Moment hierarchy for the transverse-field Ising ferromagnet on a modulated body-centred cubic lattice, J = (−1, −0.4, −0.4, −0.8), h = 2

Spins 1/2 with Pauli matrices X, Y, Z sit on an infinite body-centred cubic lattice with a periodic pattern of couplings. Its 3D cell has six sites (A1, A2, B1, B2, C1, C2), and A2(−1,0,0) is A2 shifted by (−1,0,0) cells. Each cell's 24 bonds form four symmetry classes:
class 1, J₁ = −1: A1–A2, A1–A2(−1,0,0), A1–A2(0,−1,0), A1–A2(−1,−1,0) (making sheets)
class 2, J₂ = −0.4: B1–C1, B1–C1(−1,0,0), B1–C1(0,−1,0), B1–C1(−1,−1,0), B2–C2, B2–C2(1,0,0), B2–C2(0,−1,0), B2–C2(1,−1,0) (making sheets)
class 3, J₃ = −0.4: A1–B1, A1–B1(1,0,0), A1–B1(0,−1,0), A1–B1(1,−1,0), A2–B2(0,0,1), A2–B2(1,0,1), A2–B2(0,1,1), A2–B2(1,1,1) (making sheets)
class 4, J₄ = −0.8: C1–C2, C1–C2(1,0,0), C1–C2(0,1,0), C1–C2(1,1,0) (making sheets)
H = Σ J ZᵢZⱼ − h Σ Xᵢ counts each bond once, with h = 2. Bound the ground-state energy per site, e.

Bounds and proved ranges are rounded outwards (lower ends down, upper ends up). Gaps and percentages come from the printed numbers.

Let z₁, z₂, z₃, z₄ be the means of ⟨ZZ⟩ over each class and x(A), x(B), x(C) those of ⟨X⟩ over each letter's sites. Then e = −(2/3)z₁ − (8/15)z₂ − (8/15)z₃ − (8/15)z₄ − (2/3)x(A) − (2/3)x(B) − (2/3)x(C). Squares give a first bound. Products are symmetrized, so that anticommuting strings cancel, and a string outside H is bounded by ±1.
Call A1 site 0 and A2, A2(−1,0,0), A2(0,−1,0), A2(−1,−1,0), B1, B1(1,0,0), B1(0,−1,0), B1(1,−1,0) sites 1 to 8, with T₁ = Z₀Z₁+Z₀Z₂+Z₀Z₃+Z₀Z₄, T₂ = Z₀Z₅+Z₀Z₆+Z₀Z₇+Z₀Z₈ and T₃ = X₀. For V = −1.51 + 0.25 T₁ + 0.03 T₂ + T₃,
  0 ≤ V² = 2.2801 − 0.755 T₁ − 0.0906 T₂ − 3.02 T₃ + 0.0625 T₁² + 0.015 T₁T₂ + 0.5 T₁T₃ + 0.0009 T₂² + 0.06 T₂T₃ + T₃².
On average T₁ = 4z₁, T₂ = 4z₃, T₃ = x(A), T₁² ≤ 16, T₁T₂ ≤ 16, T₁T₃ = 0, T₂² ≤ 16, T₂T₃ = 0 and T₃² = 1, so −3.02 z₁ − 0.3624 z₃ − 3.02 x(A) ≥ −4.5345.
Call B1 site 0 and C1, C1(−1,0,0), C1(0,−1,0), C1(−1,−1,0), A1, A1(−1,0,0), A1(0,1,0), A1(−1,1,0) sites 1 to 8, with T₁ = Z₀Z₁+Z₀Z₂+Z₀Z₃+Z₀Z₄, T₂ = Z₀Z₅+Z₀Z₆+Z₀Z₇+Z₀Z₈ and T₃ = X₀. For V = −1.51 + 0.12 T₁ + 0.17 T₂ + T₃,
  0 ≤ V² = 2.2801 − 0.3624 T₁ − 0.5134 T₂ − 3.02 T₃ + 0.0144 T₁² + 0.0408 T₁T₂ + 0.24 T₁T₃ + 0.0289 T₂² + 0.34 T₂T₃ + T₃².
On average T₁ = 4z₂, T₂ = 4z₃, T₃ = x(B), T₁² ≤ 16, T₁T₂ ≤ 16, T₁T₃ = 0, T₂² ≤ 16, T₂T₃ = 0 and T₃² = 1, so −1.4496 z₂ − 2.0536 z₃ − 3.02 x(B) ≥ −4.6257.
Call C1 site 0 and B1, B1(1,0,0), B1(0,1,0), B1(1,1,0), C2, C2(1,0,0), C2(0,1,0), C2(1,1,0) sites 1 to 8, with T₁ = Z₀Z₁+Z₀Z₂+Z₀Z₃+Z₀Z₄, T₂ = Z₀Z₅+Z₀Z₆+Z₀Z₇+Z₀Z₈ and T₃ = X₀. For V = −1.51 + 0.08 T₁ + 0.2 T₂ + T₃,
  0 ≤ V² = 2.2801 − 0.2416 T₁ − 0.604 T₂ − 3.02 T₃ + 0.0064 T₁² + 0.032 T₁T₂ + 0.16 T₁T₃ + 0.04 T₂² + 0.4 T₂T₃ + T₃².
On average T₁ = 4z₂, T₂ = 4z₄, T₃ = x(C), T₁² ≤ 16, T₁T₂ ≤ 16, T₁T₃ = 0, T₂² ≤ 16, T₂T₃ = 0 and T₃² = 1, so −0.9664 z₂ − 2.416 z₄ − 3.02 x(C) ≥ −4.5345.
Multiplying by 0.2208, 0.2208 and 0.2208 and adding gives e ≥ −3.02379 + R, with the remainder R = 0.00015 z₁ + 0.00012 z₂ + 0.00012 z₃ + 0.00012 z₄ + 0.00015 x(A) + 0.00015 x(B) + 0.00015 x(C) (rounded away from zero). Since z₁ ≥ −1, z₂ ≥ −1, z₃ ≥ −1, z₄ ≥ −1, x(A) ≥ −1, x(B) ≥ −1 and x(C) ≥ −1, R ≥ −0.00096. So e ≥ −3.0248.

Any state bounds e from above. These repeat a unit along the given cell vectors, perhaps with commuting or disjoint gates on top, so that interval arithmetic can evaluate them on the infinite lattice.
optimized unit | repeated by | e ≤
six unentangled spins | (1,0,0) (0,1,0) (0,0,1) | −2.7262
six spins with 24 commuting gates exp(−iθSᶻSᶻ), one a bond, in local axes | (1,0,0) (0,1,0) (0,0,1) | −2.7292
two 12-site clusters | (2,0,0) (1,0,−1) (1,−2,0) | −2.7277
two 12-site clusters joined by six 4-site gates | (2,0,0) (1,0,−1) (1,−2,0) | −2.7285

The matrix ⟨P†Q⟩ over any list of operators is positive semidefinite in every state. A ground state averaged over symmetries keeps its energy, so entries can be equated under translations and 16 point operations, and many vanish or coincide by spin symmetries and time reversal. Optimizing over the remaining entries, or moments, is a semidefinite program, whose dual certificate is verified in interval arithmetic. Lists are centred on A1, B1 and C1, with 1 included, and reach is the sum of an operator's sites' distances from the centre, in bonds. For example, with A1, A2, B1, A2(−1,0,0) as sites 0 to 3, the matrix's real part includes
P \ Q | Z₀ | Z₁ | Z₂ | Z₃ | iY₀
Z₀ | 1 | z₁ | z₃ | z₁ | x(A)
Z₁ | z₁ | 1 | ⟨Z₁Z₂⟩ | ⟨Z₁Z₃⟩ | 0
Z₂ | z₃ | ⟨Z₁Z₂⟩ | 1 | ⟨Z₂Z₃⟩ | 0
Z₃ | z₁ | ⟨Z₁Z₃⟩ | ⟨Z₂Z₃⟩ | 1 | 0
iY₀ | x(A) | 0 | 0 | 0 | 1

rung | operators added (how many at each centre) | moments | e ≥ | relative gap to −2.7292 | seconds
1 | X, Y, Z to reach 1 (27+27+27); H's own bond strings to reach 1 (8+8+8) | 90 | −2.7796 | 1.8% | <0.1
2 | X, Y, Z to reach 2 (105+105+105) | 330 | −2.7495 | 0.74% | 0.2
3 | other Pauli strings on bonds to reach 1 (64+64+64) | 855 | −2.7361 | 0.25% | 0.8
4 | X, Y, Z to reach 4 (567+567+567) | 4170 | −2.7328 | 0.13% | 43

Starting from rung 3's −2.7361, each group of operators is either dropped or extended by one shell, and the extensions' gains were used to choose rung 4:
operators | e ≥ if dropped | next reach (how many) | moments | e ≥ if extended
X, Y, Z | −2.7538 | 3 (273+273+273) | 2121 | −2.7335
H's own bond strings | −2.7361 | 3 (64+64+64) | 1570 | −2.7359
other Pauli strings on bonds | −2.7495 | not run | – | –
Dropping X, Y, Z costs most, 0.0177 or 257% of that rung's gap. Of the extensions that were run, that of X, Y, Z gains most, 0.0026 or 38% of that rung's gap.

Rung 4 raises the −3.0248 worked out above to −2.7328, with a separate certificate that isn't printed. So −2.7328 ≤ e ≤ −2.7292, which is 0.0030 to 0.0066 below the unentangled state's −2.7262. Quantum Monte Carlo on 1536 sites at temperature 1/10 gives an uncertified −2.7290 ± 0.0005, which is 0.0002 above the upper bound, but within its error of it. Minimizing and maximizing a mean under rung 3 and e ≤ −2.7292 bounds it too.
symmetry-averaged mean | rung 4, uncertified | best trial state | proved range
z₁ | 0.857 | 0.860 | 0.782 to 0.912
z₂ | 0.740 | 0.742 | 0.664 to 0.805
z₃ | 0.761 | 0.764 | not run
z₄ | 0.808 | 0.811 | not run
x(A) | 0.381 | 0.375 | not run
x(B) | 0.570 | 0.568 | not run
x(C) | 0.443 | 0.437 | 0.353 to 0.538
ZZ on A1–A1(1,0,0) (2 steps) | 0.855 | not run | 0.775 to 0.913
ZZ on A1–B2(0,0,1) (2 steps) | 0.759 | not run | 0.678 to 0.824
ZZ on A1–C2 (3 steps) | 0.825 | not run | 0.752 to 0.879
ZZ on A1–A2(1,0,0) (3 steps) | 0.852 | not run | not run
ZZ on A1–B2 (4 steps) | 0.757 | not run | not run

At other values of h, rung 3 and a state with commuting gates, its repeating unit and angles chosen afresh for each row, give these bounds, beside some of the rung's uncertified means:
h | e ≥ | e ≤ | relative gap | x(A) | x(B) | x(C) | ZZ on A1–A1(1,0,0)
0.5 | −2.2960 | −2.2957 | 0.013% | 0.09 | 0.16 | 0.11 | 0.99
1 | −2.3840 | −2.3829 | 0.046% | 0.19 | 0.31 | 0.21 | 0.97
1.5 | −2.5308 | −2.5276 | 0.13% | 0.28 | 0.45 | 0.33 | 0.92
2.5 | −2.9997 | −2.9873 | 0.42% | 0.50 | 0.69 | 0.57 | 0.75
3 | −3.3214 | −3.3019 | 0.59% | 0.62 | 0.79 | 0.70 | 0.62
4 | −4.1325 | −4.1016 | 0.75% | 0.87 | 0.95 | 0.92 | 0.25